Effective mass along ∇z from the ground state's density, in a tetragonal lattice with space group P4cc

In the infinite continuum, H = −∇² + (∇²√ρ)/√ρ has ground state √ρ, where

ρ = 1 − 0.2 C₁ − 0.25 C₂ − 0.5 C₃
C₁ = cos x + cos y
C₂ = sin 2z
C₃ = sin 2x sin y cos z − sin x sin 2y cos z

The coordinates are the phases of the reciprocal basis vectors, in which ∇² = ∂x² + ∂y² + 0.75∂z². For small k along ∇z the lowest band is φ|k|². Bound φ = m/m*, which is also a mean-field condensate's superfluid fraction at this density.

Bounds are rounded outwards (lower ones down, upper ones up). Percentages come from the printed numbers.

For periodic u, the state √ρ exp(iκ(z + u)) has energy κ²J, where J = ⟨ρ|∇(z + u)|²⟩ is a mean over the cell. The best u is exact to order κ², so φ = min J/0.75. Subdividing the cell proves 0.09 ≤ ρ ≤ 1.91, so φ ≥ 0.09. By Cauchy–Schwarz, any conserved current also gives a lower bound. A uniform one gives φ ≥ 1/⟨1/ρ⟩ ≥ 0.81, and straight streamlines (Leggett) the mean of each line's harmonic mean, φ ≥ 0.88. At fixed z, ρ averages to 1 − 0.25 sin 2z, so the best u(z) gives the harmonic mean of that, φ ≤ 0.969.

Any u has a residual r = ∇·ρ∇(z + u), and correcting it would lower J by exactly ⟨r (−∇·ρ∇)⁻¹ r⟩. Replacing ρ there by its extremes puts the minimum between J − R/0.09 and J − R/1.91, where R = ⟨r (−∇²)⁻¹ r⟩. These 14 waves are needed, with −∇²f = tf:

wave | t | mean square
f₁ = cos 2z | 3 | 1/2
f₂ = sin 2x sin y sin z − sin x sin 2y sin z | 5.75 | 1/4
f₃ = sin 2z | 3 | 1/2
f₄ = cos x cos 2z + cos y cos 2z | 4 | 1/2
f₅ = cos x cos y sin 2z | 5 | 1/8
f₆ = sin 2x sin y cos z − sin x sin 2y cos z | 5.75 | 1/4
f₇ = cos 2x sin 2z + cos 2y sin 2z | 7 | 1/2
f₈ = sin 3x sin y sin z − sin x sin 3y sin z | 10.75 | 1/4
f₉ = sin 2x sin y cos 3z − sin x sin 2y cos 3z | 11.75 | 1/4
f₁₀ = sin 4z | 12 | 1/2
f₁₁ = cos 3x cos y sin 2z + cos x cos 3y sin 2z | 13 | 1/4
f₁₂ = cos 4x sin 2z + cos 4y sin 2z | 19 | 1/2
f₁₃ = cos 3x cos 3y sin 2z | 21 | 1/8
f₁₄ = cos 4x cos 2y sin 2z + cos 2x cos 4y sin 2z | 23 | 1/4

∇z·∇C₁ = 0, ∇z·∇C₂ = 1.5 f₁ and ∇z·∇C₃ = −0.75 f₂. So u = 0 has r = −0.375 f₁ + 0.375 f₂ and R = 0.375²×(1/2)/3 + 0.375²×(1/4)/5.75 ≈ 0.02955, giving 0.562 ≤ φ ≤ 0.980, which gains nothing from below. Next vary u in f₁ and f₂.

−∇·(C₁∇f₁) = 3 f₄
−∇·(C₂∇f₁) = 3 f₁₀
−∇·(C₃∇f₁) = (3/4) f₆ + (9/4) f₉
−∇·(C₁∇f₂) = (31/8) f₈
−∇·(C₂∇f₂) = (17/8) f₆ − (29/8) f₉
−∇·(C₃∇f₂) = (3/8) f₃ − (5/8) f₅ − (7/16) f₇ + (13/8) f₁₁ − (19/16) f₁₂ − (21/8) f₁₃ + (23/16) f₁₄

With coefficients c₁ and c₂, J = 0.75 + 0.375 c₁ − 0.1875 c₂ + 1.5 c₁² + 1.4375 c₂². Near its minimum, u = −0.12 f₁ + 0.07 f₂ has J ≈ 0.7205 and
r = −0.015 f₁ − 0.0275 f₂ + 0.013125 f₃ − 0.072 f₄ − 0.021875 f₅ − 0.0078125 f₆ − 0.0153125 f₇ + 0.05425 f₈ − 0.1984375 f₉ − 0.09 f₁₀ + 0.056875 f₁₁ − 0.0415625 f₁₂ − 0.091875 f₁₃ + 0.0503125 f₁₄.
Then R ≈ 0.00221 (its largest parts being 38% from f₉, 29% from f₄ and 15% from f₁₀), so 0.927 ≤ φ ≤ 0.960. The best u has the symmetry of ∇z·∇ρ, and all such waves up to a cutoff give:

symmetrized waves in u | J/0.75 ≤ | φ ≥ | φ ≤ | width/(1 − φ) | time
12 with t ≤ 5.75 | 0.960 | 0.936 | 0.959 | 53% | 1 ms
29 with t ≤ 12 | 0.9577 | 0.9516 | 0.9574 | 13% | 1 ms
66 with t ≤ 21 | 0.9573 | 0.9546 | 0.9571 | 5.8% | 1 ms
148 with t ≤ 37.75 | 0.95691 | 0.95654 | 0.95689 | 0.81% | 3 ms
327 with t ≤ 65 | 0.956859 | 0.956796 | 0.956856 | 0.14% | 7 ms
455 with t ≤ 81.75 | 0.956852 | 0.956826 | 0.956851 | 0.058% | 13 ms

So 1.045094 ≤ m*/m ≤ 1.045123. Second order in ρ − 1 gives 1 − 0.02955/0.75, which is provably too high, by about 8.7% of 1 − φ. Along ∇x, φ lies in [0.9470, 0.9479], so that direction is heavier.

Changing the modulation gives:

ρ | second order | certified φ
1 − 0.1 C₁ − 0.125 C₂ − 0.25 C₃ | 0.9901 | [0.9899, 0.9900]
1 − 0.25 C₂ − 0.5 C₃ | 0.9606 | [0.9581, 0.9583]
1 − 0.2 C₁ − 0.5 C₃ | 0.9918 | [0.9914, 0.9915]
1 − 0.2 C₁ − 0.25 C₂ | 0.9688 | [0.9671, 0.9672]